CH₃ torsion in 2-bromotoluene: the A–E splitting

The CH₃ group of 2-bromotoluene (SMILES Cc1ccccc1Br) turns about its C–C bond. In cm⁻¹, on 2π-periodic functions,

H = −5.33 d²/dφ² + V, V = 511(1 − cos 3φ)/2 + 3(1 − cos 6φ)/2.

V was fitted to MP2/def2-TZVP energies along a relaxed scan, and F = 5.33 comes from the reduced moment of inertia; the rounded numbers define H.

H mixes the waves exp(imφ) only within a class of m modulo 3. Let E_A and E_E be the lowest levels for m ≡ 0 and m ≡ 1, and bound δ = E_E − E_A. All claims are about this model, not about experiment.

Bounds, including derived ones, are rounded outwards (lower ones down, upper ones up). Widths, ratios and the difference of two Ritz values come from the printed numbers.

With c = cos 3φ, V = 258.5 − 255.5c − 3c² ≥ 0. The positive function exp(bc) has local energy Hψ/ψ = V + 47.97(bc − b²(1 − c²)). At b = 1.5 that is 150.5675 − 183.545c + 104.9325c², least at c = 0.875, so by Barta's inequality both levels are at least 70.30.

In plane waves the diagonal is 5.33m² + 257, and m is coupled to m ± 3 by −127.75 and to m ± 6 by −0.75. For E_E keep the 5 waves m = −5, −2, 1, 4, 7, whose diagonal entries are 390.25, 278.32, 262.33, 342.28, 518.17. The lowest eigenvector of this block is about (0.240, 0.582, 0.669, 0.379, 0.111), and gives E_E ≤ 78.34.

Since V ≥ 0 and E_E ≤ 78.4, on the omitted waves H − E_E is at least the diagonal matrix 5.33m² − 78.4, which is 262.72 at m = −8, 454.6 at m = 10, 566.53 at m = −11 and 822.37 at m = 13, and larger beyond. Eliminating them (a Schur complement) therefore takes at most Σₘ H_am H_mb/(5.33m² − 78.4) from the block, as a matrix in a and b. The corners lose 127.75²/262.72 + 0.75²/566.53 = 62.121 at m = −5 and 127.75²/454.6 + 0.75²/822.37 = 35.901 at m = 7; the off-diagonal entries beside them lose 0.365 and 0.211, and the diagonal loses 0.00214 at m = −2 and 0.00124 at m = 4. With 73.28 subtracted from its diagonal, the lowered block has the positive pivots 254.8, 140.6, 72.32, 40.89, 0.21. So E_E ≥ 73.28.

Keeping more waves of least |m| in each class gives:

waves | E_A | E_E | δ | width/final δ | time
1 | ≤ 257.0 | ≤ 262.4 | no bound | – | 1 ms
3 | [0, 99] | [−272, 102] | [−371, 102] | 180000 | 7 ms
5 | [74.55, 77.60] | [73.28, 78.34] | [−4.4, 3.8] | 3100 | 20 ms
7 | [75.855, 75.931] | [75.83, 75.99] | [−0.11, 0.14] | 95 | 30 ms
9 | [75.87515, 75.87610] | [75.8774, 75.8798] | [0.0013, 0.0047] | 1.3 | 50 ms
11 | [75.8753240, 75.8753304] | [75.877942, 75.877962] | [0.002611, 0.002638] | 0.010 | 70 ms
13 | [75.875324909, 75.875324934] | [75.877945389, 75.877945473] | [0.00262045, 0.00262057] | 4.6×10⁻⁵ | 100 ms

With 1 wave the omitted floor, 47.97 at |m| = 3, is not above the rounded upper bound 257, so E_A has no Schur bound. Barta's bound misses E_A by 5.6, or 2100 times δ, and the Schur bound overtakes it with 5 waves. The two levels' brackets separate with 9 waves. The difference of two Ritz values is no bound: with 7 waves it is 0.059. For 2-bromotoluene the splitting is 78.559 to 78.563 MHz, 0.000492 of the free rotor's value 5.33 cm⁻¹.

Changing one thing at a time:

change | waves | E_A | δ | lower end/0.00262045
CD₃ (F = 2.69) | 17 | [54.605, 54.606] | [1.082×10⁻⁵, 1.083×10⁻⁵] | 0.00413
CT₃ (F = 1.81) | 21 | [45.041, 45.042] | [1.739×10⁻⁷, 1.740×10⁻⁷] | 6.64×10⁻⁵
cos 6φ term dropped | 13 | [75.151, 75.152] | [0.00269267, 0.00269275] | 1.03
coefficient 511 lowered to 430 | 13 | [69.434, 69.435] | [0.006721, 0.006722] | 2.56
coefficient 511 raised to 590 | 15 | [81.681, 81.682] | [0.001110, 0.001111] | 0.424

Without the term in cos 6φ H is Mathieu's operator with q = 511/47.97 ≈ 10.6525. The deep-well formula 287.82·√(2/π)·q^(3/4)·exp(−4√q) gives 0.002896, which is 1.08 times the certified 0.00269267.

Gaps and ratios use the printed bounds unless stated. Intermediate decimals and uncertified values are each rounded from full precision. The final splitting is the row with 13 waves.